The hyperfine ground state of an organic radical with 13 nuclei

A spin 1/2, S₁, has H = Σ A S₁·I (model values, MHz) with 4 × ¹H (I = 1/2, A = 15), 2 × ¹H (I = 1/2, A = 8), 2 × ¹H (I = 1/2, A = 6), 3 × ¹H (I = 1/2, A = 2) and 2 × ¹⁹F (I = 1/2, A = −40). Bound the lowest energy E₀.

Bounds are rounded outwards (lower ones down, upper ones up), term by term in the sums for δ. Errors come from the printed bounds.

E₀ is at least the sum of the minima of H's parts, and for spins a ≤ b a dot product lies between −a(b+1) and ab. Nucleus by nucleus, E₀ ≥ −4×15×(1/2)×(1/2 + 1) − 2×8×(1/2)×(1/2 + 1) − 2×6×(1/2)×(1/2 + 1) − 3×2×(1/2)×(1/2 + 1) − 2×40×(1/2)×(1/2) = −90.5.

Call the groups' total spins S₂ to S₆. A star of bonds has no sign problem, so by Perron–Frobenius the ground state has each at its largest size, K = 4×1/2 = 2 for S₂, 2×1/2 = 1 for S₃, 2×1/2 = 1 for S₄, 3×1/2 = 3/2 for S₅ and 2×1/2 = 1 for S₆. Lieb–Mattis gives its total spin, S = |2 + 1 + 1 + 3/2 − 1 − 1/2| = 4. The collinear state gives E₀ ≤ −(1/2)×(15×2 + 8×1 + 6×1 + 2×3/2 + 40×1) = −43.5, and group by group E₀ ≥ −15×(1/2)×(2 + 1) − 8×(1/2)×(1 + 1) − 6×(1/2)×(1 + 1) − 2×(1/2)×(3/2 + 1) − 40×(1/2)×1 = −59.

Slice the couplings into nested layers, each with one coupling to a sum of spins S(…):
  7 S₁·S₂ ≥ −7×(1/2)×(2 + 1) = −10.5
  2 S₁·S(2,3) ≥ −2×(1/2)×(3 + 1) = −4
  4 S₁·S(2,3,4) ≥ −4×(1/2)×(4 + 1) = −10
  2 S₁·S(2,3,4,5) ≥ −2×(1/2)×(11/2 + 1) = −6.5
  −40 S₁·S₆ ≥ −40×(1/2)×1 = −20
So E₀ ≥ −51.

The negative couplings give at least −20, and the positive ones can be treated better. For spin 1/2 and A > 0 the ground state has every group up and the central spin down, mixed with single flip-flops. Its energy is −ΣAK/2 − δ, where the secular equation reads δ = Σ A²K/(2ΣAK + 2δ − A). Here 2ΣAK = 94 and A²K = 15²×2 = 450, 8²×1 = 64, 6²×1 = 36, 2²×3/2 = 6. The right side falls with δ, so upper and lower bounds alternate, starting from half the largest A:
  δ ≤ 7.5 gives δ ≥ 450/94 + 64/101 + 36/103 + 6/107 ≥ 4.787 + 0.633 + 0.349 + 0.056 = 5.825
  δ ≥ 5.825 gives δ ≤ 450/90.65 + 64/97.65 + 36/99.65 + 6/103.65 ≤ 4.965 + 0.656 + 0.362 + 0.058 = 6.041
  δ ≤ 6.041 gives δ ≥ 450/91.082 + 64/98.082 + 36/100.082 + 6/104.082 ≥ 4.9406 + 0.6525 + 0.3597 + 0.0576 = 6.0104
  δ ≥ 6.0104 gives δ ≤ 450/91.0208 + 64/98.0208 + 36/100.0208 + 6/104.0208 ≤ 4.944 + 0.653 + 0.36 + 0.0577 = 6.0147
So E₀ ≥ −20 − (94/4 + 6.0147) = −49.5147.

From above, couple spins of sizes a and b to c (a ⊗ b → c), step by step. In a coupled state Sᵢ acts as gᵢS(X) (projection theorem), with g = 1 at first. Joining X to Y adds the energy G times the product S(X)·S(Y), where G = Σ A gᵢgⱼ over the bonds between them:
  Align S(1,6) to 3/2: g = 1/3 for spin 1/2 and 2/3 for spin 1, inner bonds −40×0.5 = −20.
  Align S(2,3,4) to 4: g = 1/4 for spin 1 and 1/2 for spin 2.
  S(1,6) with S(2,3,4), 3/2 ⊗ 4 → 5/2: product (8.75 − 3.75 − 20)/2 = −7.5, G = 15×(1/3)×(1/2) + 8×(1/4)×(1/3) + 6×(1/4)×(1/3) = 11/3, energy −27.5; g scales by (3.75 − 7.5)/8.75 = −3/7 and 10/7.
  S(1,2,3,4,6) with S₅, 5/2 ⊗ 3/2 → 4: product (20 − 8.75 − 3.75)/2 = 3.75, G = 2×(−1/7) = −2/7, energy −15/14.
So E₀ ≤ −20 − 27.5 − 15/14 = −340/7, with S = 4.

Diagonalizing 47 states certifies −49.308 ≤ E₀ ≤ −49.307 MHz. Measured from the upper end, and relative to the 5.807 that it gains below the collinear state, the errors are 709% for nuclei, 167% for groups, 29% for layers, 3.6% for δ and 13% for the coupled state. At total Sᶻ = 4, ⟨Sᶻ⟩ ≈ −0.363 for S₁, 1.710 for S₂, 0.939 for S₃, 0.962 for S₄, 1.492 for S₅ and −0.741 for S₆, which add up to it apart from rounding.